Moment hierarchy for the spin-1/2 Heisenberg model on the J₁–J₂ square lattice, J = (1, 0.8)

Spins 1/2 sit on the infinite J₁–J₂ square lattice. Its 2D cell has one site (A), and A(1,0) is A shifted by (1,0) cells. Each cell's four bonds form two symmetry classes:
class 1, J₁ = 1: A–A(1,0), A–A(0,1) (first neighbours, making a connected net)
class 2, J₂ = 0.8: A–A(1,1), A–A(1,−1) (second neighbours, making separate nets)
H = Σ J Sᵢ·Sⱼ counts each bond once, with ħ = 1. Bound the ground-state energy per site, e.

Bounds and proved ranges are rounded outwards (lower ends down, upper ends up), and a tiny safety margin can shift even round values. Gaps and percentages come from the printed numbers.

Let c₁, c₂ be the means of ⟨S·S⟩ over each class. Then e = 2c₁ + 1.6 c₂. Squares give a first bound. Their four-spin terms cancel by S×S = iS, and an unbonded pair is given its extreme S·S.
Let S be A's spin, and L₁ the sum over A(1,0), A(−1,0), A(0,1), A(0,−1) and L₂ the sum over A(1,1), A(−1,−1), A(1,−1), A(−1,1). For U = −3.18 S − 0.5 L₁ − 0.42 L₂ + iS×(L₁ + 0.84 L₂) and V = 1.59 + S·(L₁ + 0.84 L₂),
  0 ≤ U†·U + V² = 10.1124 + 10.72 S·L₁ + 9.2736 S·L₂ + L₁² + 1.68 L₁·L₂ + 0.7056 L₂².
On average S·L₁ = 4c₁, S·L₂ = 4c₂, L₁² ≤ 4 + 8c₂, L₁·L₂ ≤ 2 + 8c₁ and L₂² ≤ 6, so 56.32 c₁ + 45.0944 c₂ ≥ −21.706.
Multiplying by 0.03551 gives e ≥ −0.77079 + R, with the remainder R = 0.00008 c₁ − 0.00131 c₂ (rounded away from zero). Since c₁ ≥ −3/4 and c₂ ≤ 1/4, R ≥ −0.00039. So e ≥ −0.7712.

Any state bounds e from above. These repeat a unit along the given cell vectors, perhaps with commuting or disjoint gates on top, so that interval arithmetic can evaluate them on the infinite lattice.
optimized unit | repeated by | e ≤
two unentangled spins | (1,0) (0,2) | −0.4 + 10⁻⁶
two spins with 8 commuting gates exp(−iθSᶻSᶻ), one a bond, in local axes | (1,0) (0,2) | −0.5345
one 16-site cluster | (4,0) (0,4) | −0.5088
one 16-site cluster joined by three 4-site gates | (4,0) (1,4) | −0.5472

The matrix ⟨P†Q⟩ over any list of operators is positive semidefinite in every state. A ground state averaged over symmetries keeps its energy, so entries can be equated under translations and 8 point operations, and many vanish or coincide by spin symmetries and time reversal. Optimizing over the remaining entries, or moments, is a semidefinite program, whose dual certificate is verified in interval arithmetic. The list is centred on A, with 1 included, and reach is the sum of an operator's sites' distances from the centre, in bonds. For example, with A, A(1,0), A(1,1) as sites 0 to 2, the matrix's real part, summed over components, includes
P \ Q | S₀ | S₁ | S₂ | iS₀×S₁ | iS₀×S₂
S₀ | 3/4 | c₁ | c₂ | −c₁ | −c₂
S₁ | c₁ | 3/4 | c₁ | c₁ | 0
S₂ | c₂ | c₁ | 3/4 | 0 | c₂
iS₀×S₁ | −c₁ | c₁ | 0 | 3/8 − (1/2)c₁ | (1/2)c₁
iS₀×S₂ | −c₂ | 0 | c₂ | (1/2)c₁ | 3/8 − (1/2)c₂

rung | operators added (how many) | moments | e ≥ | relative gap to −0.5472 | uncertified c₁, c₂ | seconds
1 | Sᵢ to reach 1 (9) | 5 | −1.2001 | 119% | 0.00, −0.75 | <0.1
2 | Sᵢ to reach 4 (81) | 44 | −1.2001 | 119% | 0.00, −0.75 | <0.1
3 | Sᵢ·Sⱼ on bonds to reach 6 (156) | 222 | −0.8392 | 53% | −0.05, −0.46 | 0.3
4 | Sᵢ×Sⱼ on bonds to reach 4 (72) | 362 | −0.6190 | 13% | −0.07, −0.30 | 0.7
5 | rank-2 SᵢSⱼ on bonds to reach 4 (72) | 362 | −0.6190 | 13% | −0.07, −0.30 | 0.7
6 | products of spins two steps apart to reach 2 (96) | 780 | −0.6088 | 11% | −0.06, −0.30 | 1
7 | three-spin products to reach 2 (112) | 1135 | −0.6085 | 11% | −0.06, −0.30 | 3
8 | Sᵢ to reach 6 (169); Sᵢ·Sⱼ on bonds to reach 9 (376); Sᵢ×Sⱼ on bonds to reach 6 (156); rank-2 SᵢSⱼ on bonds to reach 10 (420); products of spins two steps apart to reach 3 (216) | 4567 | −0.6031 | 10% | −0.06, −0.30 | 67
Rank 2 is the symmetric traceless part of the tensor product, and pairs two steps apart get all three products. Three-spin products live on connected triples, as Sᵢ(Sⱼ·Sₖ) and Sᵢ·(Sⱼ×Sₖ). The levels of a four-arm star require 4c₂ ≥ −1.5, but rungs 1, 2 and 3 have −3.00, −3.00 and −1.84. Rung 4 has −1.20.

Starting from rung 7's −0.6085, each group of operators is either dropped or extended by one shell, and the extensions' gains were used to choose rung 8:
operators | e ≥ if dropped | next reach (how many) | moments | e ≥ if extended
Sᵢ | −0.6245 | 5 (121) | 1468 | −0.6067
Sᵢ·Sⱼ on bonds | −0.6086 | 7 (236) | 1334 | −0.6084
Sᵢ×Sⱼ on bonds | −0.6199 | 5 (128) | 1422 | −0.6059
rank-2 SᵢSⱼ on bonds | −0.6085 | 5 (128) | 1422 | −0.6085
products of spins two steps apart | −0.6170 | 3 (216) | 1404 | −0.6079
three-spin products | −0.6088 | 3 (320) | 1989 | −0.6050
Dropping Sᵢ costs most, 0.016 or 26% of that rung's gap. Of the extensions that were run, that of three-spin products gains most, 0.0035 or 5.7% of that rung's gap. Adding Sᵢ·Sⱼ on bonds gained 0.3609 at first, but only 0.0001 of that is lost by dropping them now.

Rung 8 raises the −0.7712 worked out above to −0.6031, with a separate certificate that isn't printed. So −0.6031 ≤ e ≤ −0.5472, which is 0.1472 to 0.2031 below the unentangled state's −0.4. Diagonalizing 18 sites with periods (4,−2) (1,4) gives an uncertified −0.6116, which the lower bound rules out for the infinite lattice. Minimizing and maximizing a mean under rung 7 and e ≤ −0.5472 bounds it too.
symmetry-averaged mean | rung 8, uncertified | best trial state | proved range
c₁ | −0.062 | −0.068 | −0.219 to 0.007
c₂ | −0.299 | −0.257 | −0.352 to −0.069
S·S on A–A(2,0) (2 steps) | 0.182 | not run | 0.026 to 0.244
S·S on A–A(2,1) (2 steps) | 0.037 | not run | −0.035 to 0.126
S·S on A–A(3,0) (3 steps) | −0.042 | not run | −0.338 to 0.167
S·S on A–A(3,1) (3 steps) | −0.155 | not run | −0.296 to 0.115
S·S on A–A(4,0) (4 steps) | 0.150 | not run | not run

At other values of J₂, rung 7 and a state with commuting gates, its repeating unit and angles chosen afresh for each row, give these bounds, beside the rung's uncertified means:
J₂ | e ≥ | e ≤ | relative gap | c₁ | c₂ | S·S on A–A(2,0)
0.2 | −0.6116 | −0.5544 | 10% | −0.34 | 0.18 | 0.17
0.4 | −0.5451 | −0.4726 | 15% | −0.33 | 0.14 | 0.13
0.6 | −0.5197 | −0.4367 | 19% | −0.23 | −0.05 | 0.10
1 | −0.7358 | −0.6550 | 12% | −0.04 | −0.33 | 0.20
1.2 | −0.8694 | −0.7794 | 12% | −0.03 | −0.34 | 0.20
1.6 | −1.1430 | −1.0316 | 11% | −0.02 | −0.34 | 0.21